Three-spin clusters in a Heisenberg magnet on a graph of five sites and five bonds

Site i has spin sᵢ and spin vector Sᵢ (ħ = 1). Enclose the lowest eigenvalue E₀ of
  (a) H = 2S₁·S₂ + 3S₂·S₃ + S₂·S₄ + S₂·S₅ + S₄·S₅, with all spins 1/2
  (b) H = S₁·S₂ + S₂·S₃ + S₂·S₄ + S₂·S₅ + 2S₄·S₅, with all spins 1/2
  (c) H = 2S₁·S₂ + 2S₂·S₃ + S₂·S₄ + S₂·S₅ + S₄·S₅, with all spins 1/2
  (d) H = S₁·S₂ + 6S₂·S₃ + S₂·S₄ + S₂·S₅ + 5S₄·S₅, with all spins 1/2

Bounds are rounded outwards (lower ones down, upper ones up). Percentages come from the rounded numbers as printed.

(a) Giving each term its own lowest eigenvalue, E₀ ≥ −6. On the doublets of three spins ½, the swaps 2Sᵢ·Sⱼ + ½ act as reflections in mirrors 60° apart. So a cluster with couplings u, v, w has the levels −(u + v + w)/4 ± R/2, with R² = u² + v² + w² − uv − uw − vw, and a quartet at (u + v + w)/4. Split H into these parts:
  2S₁·S₂ + 3S₂·S₃ has R² = 4 + 9 − 6 = 7, minimum −5/4 − √7/2
  S₂·S₄ + S₂·S₅ + S₄·S₅ has R² = 1 + 1 + 1 − 1 − 1 − 1 = 0, minimum −3/4
So E₀ ≥ −2 − √7/2 ≥ −3.3229.

For an upper bound, take −a + 2b, where a = (1,2)(4,5), b = (2,3)(4,5) are products of singlets (↑↓ − ↓↑)/√2, with the free spin up. Between two of them, Sᵢ·Sⱼ is −3/4 or 3/4 times the overlap if their bonds link i to j in an odd or even number of steps, and otherwise 0. So
  ⟨a|H|a⟩ = (3/4)(−2 − 1) = −9/4
  ⟨a|b⟩ = −1/2, ⟨a|H|b⟩ = (−3/8)(−2 − 3 − 1) = 9/4
  ⟨b|H|b⟩ = (3/4)(−3 − 1) = −3
and ⟨H⟩ = [−9/4 − 4·(9/4) + 4·(−3)]/[1 − 4·(−1/2) + 4] = −93/28 ≤ −3.3214.

Hence −3.3229 ≤ E₀ ≤ −3.3214, a gap of 0.045% of the trial energy's depth below the spectrum's mean (at 0). Numerically (uncertified) E₀ ≈ −3.32288, so the upper bound has all of the slack, but for rounding.

(b) Term by term, E₀ ≥ −9/2. Split H into these parts:
  S₄·S₅ ≥ −3/4
  S₁·S₂ + S₂·S₃ has R² = 1 + 1 − 1 = 1, minimum −1
  S₂·S₄ + S₂·S₅ + S₄·S₅ has R² = 0, minimum −3/4
The shared terms add up: 1 + 1 = 2 for S₄·S₅. So E₀ ≥ −5/2 = −2.5.

For an upper bound, take the state with
  S₁ + S₃ (spin 1) and S₂ coupled to spin 1/2 up, with scalar product −1 and ⟨S₁ᶻ⟩ = ⟨S₃ᶻ⟩ = 1/3, ⟨S₂ᶻ⟩ = −1/6
  the singlet S₄·S₅ = −3/4
In a group of sites at its largest spin p, Sᵢ acts as sᵢ/p times the group's spin, and an inner bond gives sᵢsⱼ. The moments follow from a rule: if spins p and q are coupled to total spin S with Sᶻ = S, the first has the mean z component [S(S+1) + p(p+1) − q(q+1)]/(2S + 2). A bond between separate factors of the state gives ⟨Sᵢᶻ⟩⟨Sⱼᶻ⟩. This gives ⟨H⟩ = −1/2 − 1/2 + 2·(−3/4) = −5/2 = −2.5. The bounds meet, so E₀ = −5/2 = −2.5.

(c) Term by term, E₀ ≥ −21/4. Split H into these parts:
  2S₁·S₂ + 2S₂·S₃ has R² = 4 + 4 − 4 = 4, minimum −2
  S₂·S₄ + S₂·S₅ + S₄·S₅ has R² = 0, minimum −3/4
So E₀ ≥ −11/4 = −2.75.

For an upper bound, take the state with
  S₁ + S₃ (spin 1) and S₂ coupled to spin 1/2 up, with scalar product −1 and ⟨S₁ᶻ⟩ = ⟨S₃ᶻ⟩ = 1/3, ⟨S₂ᶻ⟩ = −1/6
  the singlet S₄·S₅ = −3/4
This gives ⟨H⟩ = 2·(−1/2) + 2·(−1/2) − 3/4 = −11/4 = −2.75. The bounds meet, so E₀ = −11/4 = −2.75.

(d) Term by term, E₀ ≥ −21/2. Split H into these parts:
  2S₂·S₃ ≥ −3/2
  4S₄·S₅ ≥ −3
  S₁·S₂ + 4S₂·S₃ has R² = 1 + 16 − 4 = 13, minimum −5/4 − √13/2
  S₂·S₄ + S₂·S₅ + S₄·S₅ has R² = 0, minimum −3/4
Here 2 + 4 = 6 for S₂·S₃; 4 + 1 = 5 for S₄·S₅. So E₀ ≥ −13/2 − √13/2 ≥ −8.3028.

For an upper bound, take the state with
  the singlets S₂·S₃ = S₄·S₅ = −3/4
  S₁ᶻ = 1/2
This gives ⟨H⟩ = 6·(−3/4) + 5·(−3/4) = −33/4 = −8.25.

Hence −8.3028 ≤ E₀ ≤ −8.25, a gap of 0.64% of the trial energy's depth below the spectrum's mean (at 0). Numerically E₀ ≈ −8.2839, so the upper bound has 64% of the slack.